Two qubits with ZZ coupling, and two modes with anisotropic and transverse coupling

With Pauli matrices X, Y, Z and untruncated oscillators a and b, in units of a's quantum,
H = 0.5(Z₁ + Z₂) − 0.25Z₁Z₂ + a†a + 0.5b†b + [(0.3X₁ − 0.15iY₁ + 0.15X₂ − 0.075iY₂)a† + h.c.] + 0.3(X₁ + X₂)(b + b†).
Bound the ground energy E from below, by sums of squares and by constraints on the ground state's moments.

Bounds are rounded outwards (lower ones down, upper ones up). Gaps and percentages come from the printed numbers, unless stated otherwise.

H is real and commutes with Z₁Z₂(−1)^(a†a + b†b). A Ritz state with up to 12 quanta gives E ≤ −1.42335235, which is S ≈ 0.173 below the uncoupled level at −1.250. Dropping the squares A†A with A = 0.3X₁ − 0.15iY₁ + 0.15X₂ − 0.075iY₂ + a and 0.5A†A with A = 0.6(X₁ + X₂) + b leaves −0.500625 + 0.41Z₁ + 0.4775Z₂ − 0.45X₁X₂ − 0.0225Y₁Y₂ − 0.25Z₁Z₂, so E ≥ −1.7358, a gap of 1.8 S.

Any other squares A†A may be dropped too, if what remains acts on the qubits alone. Letting A combine a, a†, b, b† and qubit operators of the same symmetry gives −1.4473, closing 92% of that gap. Further terms in A, the best pair first, with the runners-up in brackets:
X₁X₂b and X₁X₂b†: −1.4295, 98% closed (in their place, the pair with Z₁b would reach about −1.4319 and that with Z₁Z₂b −1.4323).
X₁X₂a and X₁X₂a†: −1.4250, 99% closed (in their place, the pair with iY₁X₂a would reach about −1.4264 and that with iX₁Y₂a −1.4270).

Pruned and rounded, such a certificate is H = R + Σ Qᵢⱼvᵢ†vⱼ, with Q positive semidefinite and given by its lower triangle:
v = (X₁, iY₁, X₂, iY₂, a, a†, b, b†, X₁X₂b, X₁X₂b†),
Q = [0.349; −0.261, 0.211; 0.174, −0.138, 0.296; −0.143, 0.125, −0.239, 0.207; 0.277, −0.176, 0.131, −0.098, 0.991; 0.023, −0.026, 0.019, −0.023, 0, 0.009; 0.188, −0.109, 0.185, −0.114, −0.025, −0.008, 0.339; 0.112, −0.109, 0.115, −0.114, 0.008, 0.025, 0.029, 0.099; 0.076, −0.066, 0.076, −0.067, 0.011, 0.011, 0.049, 0.049, 0.031; −0.076, 0.066, −0.076, 0.067, −0.011, −0.011, −0.049, −0.049, −0.029, 0.031].
Expanding reproduces H's terms with oscillators, for example:
X₁a: 0.277 + 0.023 = 0.3
iY₁a: 0.176 − 0.026 = 0.15
X₂a: 0.131 + 0.019 = 0.15
iY₂a: 0.098 − 0.023 = 0.075
X₁b: 0.188 + 0.112 + 0.076 − 0.076 = 0.3
X₂b: 0.076 − 0.076 + 0.185 + 0.115 = 0.3
a†a: 0.991 + 0.009 = 1
b†b: 0.339 + 0.099 + 0.031 + 0.031 = 0.5
iY₁b: 0.109 − 0.109 = 0
iY₂b: 0.114 − 0.114 = 0
What remains is R = −1.202 − 0.022(Z₁ − Z₂) − 0.25(X₁X₂ + Y₁Y₂ + Z₁Z₂), whose lowest eigenvalue gives E ≥ −1.454. This short version closes 90% of the first gap.

Allowing every A that is linear in the oscillators is the same as minimizing ⟨H⟩ over moments of degree 2 with all ⟨A†A⟩ ≥ 0, and gives −1.42354. An eigenstate also has ⟨[H, O]⟩ = 0, which that optimum violates. Of the most violated cases, these four gain most, with shares from unrounded bounds:
[H, X₁Z₂b] = −0.3Z₂ − 0.3iX₁Y₂ − 0.5iY₁b − 0.5X₁Z₂b + iY₁Z₂b − 0.15(X₁X₂ab − X₁X₂a†b) − 0.3i(X₁Y₂ab + X₁Y₂a†b) + 0.3(Z₁Z₂ab − Z₁Z₂a†b) − 0.6i(X₁Y₂b² + X₁Y₂b†b) has the mean −0.0020. Imposed alone, it closes 1.4% of what is left.
[H, Z₁X₂b] = −0.3Z₁ − 0.3iY₁X₂ − 0.5iY₂b − 0.5Z₁X₂b + iZ₁Y₂b − 0.3(X₁X₂ab − X₁X₂a†b) − 0.6i(Y₁X₂ab + Y₁X₂a†b + Y₁X₂b² + Y₁X₂b†b) + 0.15(Z₁Z₂ab − Z₁Z₂a†b) has the mean 0.0020. Imposed alone, it closes 1.4% of what is left.
[H, X₂b] = −0.3 − 0.3X₁X₂ − 0.5X₂b + iY₂b − 0.5iZ₁Y₂b + 0.15(Z₂ab − Z₂a†b) has the mean 9.3e-4. Imposed alone, it closes under 1% of what is left.
[H, iY₂b] = −0.3Z₂ − 0.3iX₁Y₂ + X₂b − 0.5iY₂b − 0.5Z₁X₂b − 0.3(Z₂ab + Z₂a†b) − 0.6(Z₂b² + Z₂b†b) has the mean 0.0020. Imposed alone, it closes under 1% of what is left.
A ground state has ⟨O†[H, O]⟩ ≥ 0 as well, since O cannot lower its energy. The cases that limit the fourth moments are
O = a²: ⟨0.6X₁a†²a − 0.3iY₁a†²a + 0.3X₂a†²a − 0.15iY₂a†²a + 2a†²a²⟩ ≤ 0.
O = ab: ⟨0.3(X₁a†b†a + X₂a†b†a + X₁a†b†b) − 0.15iY₁a†b†b + 0.15X₂a†b†b − 0.075iY₂a†b†b + 1.5a†b†ab⟩ ≤ 0.
O = b²: ⟨0.6(X₁b†²b + X₂b†²b) + b†²b²⟩ ≤ 0.

In the table O runs over the products whose commutator fits the degree, and ⟨Oᵢ†[H, Oⱼ]⟩ is a positive matrix.
constraints | moments | lower bound | gap/S | time
degree 2: squares | 65 | −1.42354 | 0.0011 | 20 ms
and [H, O] | 65 | −1.423413 | 3.5e-4 | 20 ms
and O†[H, O] | 65 | −1.423413 | 3.5e-4 | 50 ms
degree 4: squares alone | 291 | −1.42354 | 0.0011 | 0.2 s
and O†[H, O] for O = a², ab, b² | 291 | −1.423376 | 1.4e-4 | 0.2 s
and [H, O] | 291 | −1.4233597 | 4.2e-5 | 0.3 s
and O†[H, O] | 291 | −1.42335237* | 1.2e-7 | 1 s
*Proved, but the solver was too inaccurate to tell whether these constraints give more.
Squares of degree 4 alone gain nothing, as their quartic terms cannot cancel. The solver's residuals are bounded with the ground state's ‖aᵏψ‖ ≤ 0.675ᵏ and ‖bᵏψ‖ ≤ 1.2ᵏ, which follow from taking those powers for O. Maximizing ⟨H⟩ under the last row's constraints gives E ≤ −1.4233521 with no trial state.

With ⟨H⟩ held below the Ritz bound, the sixth row encloses these moments of the equal mixture of ground states:
moment | first row's optimum (uncertified) | proved
⟨Z₁⟩ | −0.821 | [−0.8211, −0.8209]
⟨Z₂⟩ | −0.841 | [−0.8413, −0.8411]
⟨Z₁Z₂⟩ | 0.740 | [0.7401, 0.7403]
⟨X₁a⟩ | −0.164 | [−0.1642, −0.1640]
⟨iY₁a⟩ | 0.050 | [0.0498, 0.0499]
⟨X₂a⟩ | −0.144 | [−0.1440, −0.1438]
⟨iY₂a⟩ | 0.033 | [0.0326, 0.0327]
⟨X₁b⟩ | −0.427 | [−0.4273, −0.4270]
⟨X₂b⟩ | −0.411 | [−0.4102, −0.4100]